Ising model on the honeycomb lattice: how to share the energy among clusters

The infinite honeycomb lattice consists of the integer points (x, y) with x − y not divisible by 3, with metric R² = x² + xy + y². Each site has a spin σ = ±1, and H = Σ J σᵢσⱼ, counting each pair once, with couplings labelled by symmetry class.

class | R² | example | pairs per site
1 | 1 | (1,0) to (0,1) | 3/2
2 | 3 | (2,0) to (0,1) | 3
3 | 4 | (−1,0) to (1,0) | 3/2
5 | 9 | (−2,0) to (1,0) | 3

Bound the ground-state energy per site, E₀, for (J₁, J₂, J₃, J₅) = (5, 2, −1, −1), (3, 3, 3, −2) and (8, 3, 3, −1).

With spatial averages C = ⟨σᵢσⱼ⟩, the energy per site is E = (3/2)J₁C₁ + 3J₂C₂ + (3/2)J₃C₃ + 3J₅C₅. If a cluster's energy ε averages to E over its symmetry images, then E₀ ≥ min ε. Equal shares divide each coefficient by the number of such terms in the cluster. Optimized shares, from a linear program, move weight between terms that are congruent under the lattice's symmetries. Consistent marginals also allow differences of congruent products that are not in H, which average to zero too. Every bound is checked exactly on all states. The clusters need not be nested, and a site's letter also stands for its value.

sites | cluster | terms in C₁, C₂, C₃, C₅ | states up to symmetry
7 | a (3,−2), b (1,−1), c (−1,0), d (1,0), e (2,0), f (0,1), g (1,2) | 3, 9, 3, 3 | 40
8 | a (1,0), b (2,0), c (−1,1), d (0,1), e (2,1), f (3,1), g (0,2), k (1,2) | 8, 10, 3, 2 | 88
10 | a (2,−2), b (0,−1), c (1,−1), d (3,−1), e (1,0), f (2,0), g (−1,1), k (0,1), l (2,1), m (0,2) | 9, 15, 6, 6 | 208
12 | a (0,−2), b (2,−2), c (0,−1), d (1,−1), e (−2,0), f (−1,0), g (1,0), k (2,0), l (−1,1), m (0,1), o (−2,2), p (0,2) | 12, 18, 9, 6 | 430

The 7-site cluster can be checked by hand. The table below lists its states up to symmetry and a flip of all spins, with their sums of the terms in C₁, C₂, C₃, C₅, and their energies.
For (5, 2, −1, −1), equal shares for (C₁, C₂, C₃, C₅) are (5/2, 2/3, −1/2, −1), which gives ε₁ ≥ −8. Adding −(1/12)(ab + ae + bc + cf + eg + fg) + (1/6)(be + bf + ef), which averages to 0, gives ε₁′ ≥ −7.
For (3, 3, 3, −2), equal shares are (3/2, 1, 3/2, −2), which gives ε₂ ≥ −12.
For (8, 3, 3, −1), equal shares are (4, 1, 3/2, −1), which gives ε₃ ≥ −23/2.

abcdefg | sums of its terms | 6ε₁ | 3ε₁′ | 2ε₂ | 2ε₃
+++++++ | 3, 9, 3, 3 | 54 | 27 | 24 | 45
++++++− | 3, 5, 1, 1 | 56 | 29 | 18 | 35
+++++−+ | 1, 1, 3, 1 | 4 | 1 | 10 | 17
+++++−− | 1, 1, 1, −1 | 22 | 10 | 12 | 15
++++−−+ | −1, −3, 3, −1 | −30 | −15 | 4 | −3
++++−−− | −1, 1, 1, −3 | 4 | 1 | 14 | 3
+++−+++ | −3, 9, −3, 3 | −18 | −9 | −12 | −21
+++−++− | −3, 5, −1, 1 | −28 | −13 | −6 | −19
+++−+−+ | −1, 1, −3, 1 | −8 | −5 | −14 | −17
+++−+−− | −1, 1, −1, −1 | −2 | −2 | 0 | −7
+++−−−+ | 1, −3, −3, −1 | 18 | 9 | −8 | −5
+++−−−− | 1, 1, −1, −3 | 40 | 19 | 14 | 13
++−+++− | 3, 1, −1, −1 | 58 | 31 | 12 | 25
++−+−++ | 1, −3, 1, 3 | −18 | −9 | −12 | −1
++−+−+− | 1, −3, −1, 1 | 0 | 0 | −10 | −3
++−+−−+ | −1, −3, 1, 1 | −36 | −18 | −10 | −13
++−−++− | −3, 1, 1, −1 | −38 | −17 | 0 | −17
++−−−++ | −1, −3, −1, 3 | −42 | −21 | −24 | −23
+−++−−+ | −3, −3, 3, −3 | −48 | −21 | 6 | −15
+−+−−−+ | 3, −3, −3, −3 | 60 | 33 | 6 | 15

For (5, 2, −1, −1), take σ = −1 only where 4x − y ≡ 1, 2, 4, 11 mod 12 (8-site cell). Its moments (C₁, C₂, C₃, C₅) are (−1/3, −1/3, 1/3, 1/3), so E₀ ≤ −6. The table gives a lowest state of each cluster under equal shares, and its lower bounds. Gaps, in brackets, are relative to the ordering energy (a uniformly random configuration’s energy minus this one’s), 6. Consistent marginals gain nothing over optimized shares on these clusters.

sites | lowest state | equal | optimized
7 | +−++−−+ | −8 (33%) | −7 (17%)
8 | +−+−+−−+ | −169/20 (41%) | −6
10 | +−+−−++++− | −67/10 (12%) | −6
12 | ++−−+−+−++−− | −22/3 (22%) | −6

So E₀ = −6. On 7 sites equal shares pick +−++−−+, which, averaged over the cluster's symmetries, gives ⟨be⟩ = 1 but ⟨ab⟩ = −1, although these are congruent.

For (3, 3, 3, −2), take σ = −1 only at (0,1), (0,2), (1,2), with periods (3,0), (0,3) (6-site √3×√3 cell). Its moments are (−1/9, −1/3, −1/9, 1), so E₀ ≤ −10. Gaps, in brackets, are relative to the ordering energy, 10. Consistent marginals gain nothing over optimized shares on these clusters. An entry “same” repeats the bound to its left.

sites | lowest state | equal | optimized
7 | ++−−−++ | −12 (20%) | same
8 | +−−+−++− | −159/10 (59%) | −10
10 | +−+−+−+−+− | −107/10 (7.0%) | −10
12 | ++−−+−+−++−− | −11 (10%) | −10

So E₀ = −10. On 8 sites equal shares pick +−−+−++−, which gives ⟨ag⟩ = 1 but ⟨ac⟩ = −1.

For (8, 3, 3, −1), take σ = −1 only where x − y ≡ 1 mod 3 (2-site cell). Its moments are (−1, 1, −1, 1), so E₀ ≤ −21/2. Gaps, in brackets, are relative to the ordering energy, 21/2. Consistent marginals gain nothing over optimized shares on these clusters.

sites | lowest state | equal | optimized
7 | ++−−−++ | −23/2 (9.5%) | same
8 | +−−+−++− | −129/10 (23%) | −21/2
10 | ++−++−+−++ | −21/2 | same
12 | ++−−+−+−++−− | −21/2 | same

So E₀ = −21/2.

The linear programs for the two largest clusters took 0.07 s on 10 sites and 0.1 s on 12 sites.